Is CaOH linear or bent?

Let ρ be the departure of the Ca–O–H angle of CaOH from 180°, in radians, and model the bend as motion in a whole plane with radius ρ. In cm⁻¹,

H = −21∇² + V, V = 1838ρ² − 323ρ⁴ + 90ρ⁶.

V was fitted to CCSD(T)/def2-TZVPP energies along a relaxed scan to ρ = 1.3 (rms error 0.7 cm⁻¹), and K = 21 comes from the mass-weighted length of that path's inner part; the rounded numbers define H. Its levels E(n, ℓ) have n radial nodes and angular momentum ℓ. Bound γ = 1 − 4[E(0,1) − E(0,0)]/[E(1,0) − E(0,0)], which is −1 for a harmonic linear molecule and +1 for a rigidly bent one. All claims are about this model, not about experiment.

Bounds, including derived ones, are rounded outwards (lower ones down, upper ones up). Slacks come from the printed numbers.

V is lowest at 180°, with harmonic quantum 2√(21·1838) = 392.9. Put t = ρ². The uncertainty relation in sector ℓ is ⟨−∇²⟩⟨t⟩ ≥ (ℓ + 1)², so a line under V(t) gives a bound. V exceeds its tangent at t = b by (−323 + 180b + 90t)(t − b)², which is nonnegative only for b ≥ 1.79. For ℓ = 0, b = 1.795 gives −0.32 + 2√(21·1548.3767), so E(0,0) ≥ 360. For ℓ = 1, b = 1.795 gives −0.32 + 4√(21·1548.3767), so E(0,1) ≥ 720. For ℓ = 2, b = 1.795 gives −0.32 + 6√(21·1548.3767), so E(0,2) ≥ 1081.

From above, the radial function ρ^p exp(−kt) has ⟨tʲ⟩ = (p + 1)…(p + j)/(2k)ʲ and kinetic energy 2Kk(1 + ℓ²/p), or 2Kk at ℓ = 0. For ℓ = 0, p = 0 and k = 4.52 give kinetic energy 189.8400 and ⟨V⟩ = 203.3186 − 7.9049 + 0.7310, so E(0,0) ≤ 385.985. For ℓ = 1, p = 1 and k = 4.45 give kinetic energy 373.8000 and ⟨V⟩ = 413.0337 − 24.4666 + 3.0640, so E(0,1) ≤ 765.432. For ℓ = 2, p = 2 and k = 4.38 give kinetic energy 551.8800 and ⟨V⟩ = 629.4521 − 50.5098 + 8.0331, so E(0,2) ≤ 1138.856.

Barta's bound, the least local energy Hψ/ψ of a nodeless radial function, can follow the shape of V. The function exp(−2.5477t)(1 + 0.186t)^(−11) has local energy

(385.871 + 145.036t + 2.43289t² + 14.5688t³ + 22.3055t⁴ + 3.11364t⁵)/(1 + 0.186t)²,

which dips to 385.8708 at t = 0 and 385.8773 at t = 0.24. The table gives its minimum, checked by Sturm's theorem, and each bound's slack, which is its distance to the opposite bound in the last row of the final table, relative to the zero-point energy 386.0.

ℓ | Barta's function | bound | slack | slack of the tangent | slack from above
0 | exp(−2.5477t)(1 + 0.186t)^(−11) | 385.870 | 0.024% | 6.7% | 0.0059%
1 | ρ exp(−3.5896t)(1 + 0.403t)^(−2.4) | 765.307 | 0.018% | 12% | 0.014%
2 | ρ² exp(−3.1603t)(1 + 0.266t)^(−5.1) | 1138.24 | 0.14% | 15% | 0.022%

E(1,0) has a node, so Barta's bound does not reach it. Write V = −3.24 + 1550ρ² + (1 + 90ρ²)(ρ² − 1.8)², and replace the square of R = ρ² − 1.8 by RPR ≤ R², where P projects on N states of the oscillator in front (and likewise for ρR, with ρ times those states), as Bazley and Fox do. That lowers every level and leaves a finite matrix. With Ritz values from above, in N + 2 states:

N | E(0,0) | E(0,1) | E(0,2) | E(1,0) | γ | time
1 | [385.48, 385.97] | [764.1, 765.4] | [1136.6, 1138.8] | [1098, 1134] | [−1.14, −1.02] | 10 ms
2 | [385.9591, 385.9623] | [765.3698, 765.3763] | [1138.7644, 1138.7714] | [1130.8, 1133.0] | [−1.0376, −1.0315] | 10 ms
3 | [385.96210, 385.96226] | [765.37571, 765.37623] | [1138.7703, 1138.7714] | [1132.8876, 1132.8950] | [−1.03188, −1.03184] | 10 ms
4 | [385.96225, 385.96226] | [765.37620, 765.37623] | [1138.7713, 1138.7714] | [1132.8937, 1132.8950] | [−1.03186, −1.03185] | 10 ms
5 | [385.96225, 385.96226] | [765.37622, 765.37623] | [1138.7713, 1138.7714] | [1132.8948, 1132.8950] | [−1.03186, −1.03185] | 10 ms

So in this model CaOH is close to the linear limit. E(1,0) − E(0,2), which is zero for an oscillator, lies in [−5.8766, −5.8763].

Gaps and ratios use the printed bounds unless stated. Intermediate decimals and uncertified values are each rounded from full precision. The verdict uses the row N = 5.